Magnetization steps of spins 1 on a 12-site fragment of the triangular lattice

All 12 sites have spin s = 1. H = Σ J Sᵢ·Sⱼ over 18 bonds:
J = 1 on 1–2, 1–5, 2–5, 2–6, 3–4, 3–7, 3–8, 4–8, 5–6, 6–7, 6–9, 7–8, 7–9, 9–10, 9–11, 10–11, 10–12, 11–12
Bound the lowest energy E(S) of each total spin. With M the total Sᶻ, which M are provably the ground state's in H − hM?

Bounds on E(S) are rounded outwards (lower ones down, upper ones up), and the largest ε is rounded up. Gaps, steps and percentages come from the printed numbers.

The polarized state has E(12) = 18×1 = 18. A magnon Σ uᵢS⁻ᵢ lowers this by ε if εuᵢ = Σⱼ J sⱼ(uᵢ − uⱼ). Here Σⱼ J sⱼ is 2 on {1,4,12}, 3 on {2,3,5,8,10,11} and 4 on {6,7,9}, which leads to ε(ε − 2)(ε − 3)²(ε − 4)⁴(ε² − 6ε + 2)² = 0. The largest ε is the top root of ε² − 6ε + 2, just under 5.6458 (2-fold). With each spin split into 2s spins 1/2, magnons are bosons whose hard cores and SᶻSᶻ repulsion (J > 0) only raise the energy, so E(12 − k) ≥ 18 − 5.6458k, and ε is the saturation field.

For S = 9, split H − 4M into solvable pieces, whose minima add up to a lower bound. S(A) sums the spins on the sites A, and a ⊗ b → c gives the sizes of two spins and of their sum. M′ is a piece's own M:
  S₁·S₂ − 2M′ is least at 1 ⊗ 1 → 1: −1 − 2×1 = −3; likewise S₁·S₅, S₃·S₄, S₄·S₈, S₁₀·S₁₂ and S₁₁·S₁₂
  0.5 S(2,5,6)² − 2M′ is least at spin 1: 0.5×2 − 2×1 = −1; likewise S(3,7,8)² and S(9,10,11)²
  0.5 S(6,7,9)² − 2M′ is least at spin 1: 0.5×2 − 2×1 = −1
The pieces' fields total 2×2 = 4 on every site. Subtract the squares' s(s+1) terms, 12. The sum is −6×3 − 3×1 − 1 − 12 = −34, so at M = S, E(S) ≥ −34 + 4S.

A moment bound minimizes ⟨H⟩ requiring only ⟨O†O⟩ ≥ 0 for spin polynomials O of a given degree (at degree 3, scalars and vectors on connected sites), and that S² acts as S(S+1) in the moments used. From degree 2 it also uses two facts about a sector's lowest state: ⟨[H, Sᵢ·Sⱼ×Sₖ]⟩ = 0, and ⟨[O, [H, O]]⟩ ≥ 0 for O = Σ c Sᵢ·Sⱼ. At S = 9 the sizes are 10 (<0.1 s), 184 (0.2 s) and 431 (0.3 s) moments. Certified bounds on E(S), with the pieces retuned for each S:
S | multiplets | magnons ≥ | pieces ≥ | degree 1 ≥ | degree 2 ≥ | degree 3 ≥ | trial ≤
11 | 11 | 12.354 | 12.000 | 3.280 | 12.151 | 12.347 | 12.355
10 | 66 | 6.708 | 7.000 | −0.909 | 7.115 | 7.348 | 7.536
9 | 274 | 1.062 | 2.000 | −4.670 | 2.769 | 3.040 | 3.212
8 | 869 | −4.584 | −2.000 | −8.023 | −1.014 | −0.717 | −0.394
7 | 2211 | −10.229 | −6.000 | −10.978 | −4.328 | −4.018 | −3.645
6 | 4642 | −15.875 | −10.000 | −13.543 | −7.222 | −6.910 | −6.666
5 | 8162 | −21.521 | −13.000 | −15.723 | −9.718 | −9.412 | −9.019
4 | 12,078 | −27.167 | −15.500 | −17.520 | −11.821 | −11.532 | −11.124
3 | 14,938 | −32.813 | −18.000 | −18.938 | −13.528 | −13.270 | −13.016
2 | 15,026 | −38.458 | −19.000 | −19.983 | −14.821 | −14.614 | −14.262
1 | 11,298 | −44.104 | −20.000 | −20.665 | −15.677 | −15.528 | −15.206
0 | 4213 | −49.750 | −21.000 | −21.001 | −16.089 | −15.970 | −15.963

Relative to the spectrum's width, about 18 + 15.963 = 33.963, the worst gaps to the trial energies are 99.5% for magnons (at S = 0), 15% for pieces (at S = 0), 27% for degree 1 (at S = 11), 2.1% for degree 2 (at S = 5) and 1.2% for degree 3 (at S = 4).

M = S is lowest wherever its trial energy − hS is below the lower bound − hS′ of every other spin S′. That proves these steps below saturation:
  M = 0 between h = 0 and −15.528 + 15.963 = 0.435
  M = 9 between h = 3.212 + 0.717 = 3.929 and 7.348 − 3.212 = 4.136
  M = 10 between h = 7.536 − 3.04 = 4.496 and 12.354 − 7.536 = 4.818
  M = 11 between h = 12.355 − 7.348 = 5.007 and 18 − 12.355 = 5.645
The widest of these, at 11/12 of the full M, spans 11% of the saturation field. The table leaves M = 1, 2, 3, 4, 5, 6, 7 and 8 undecided.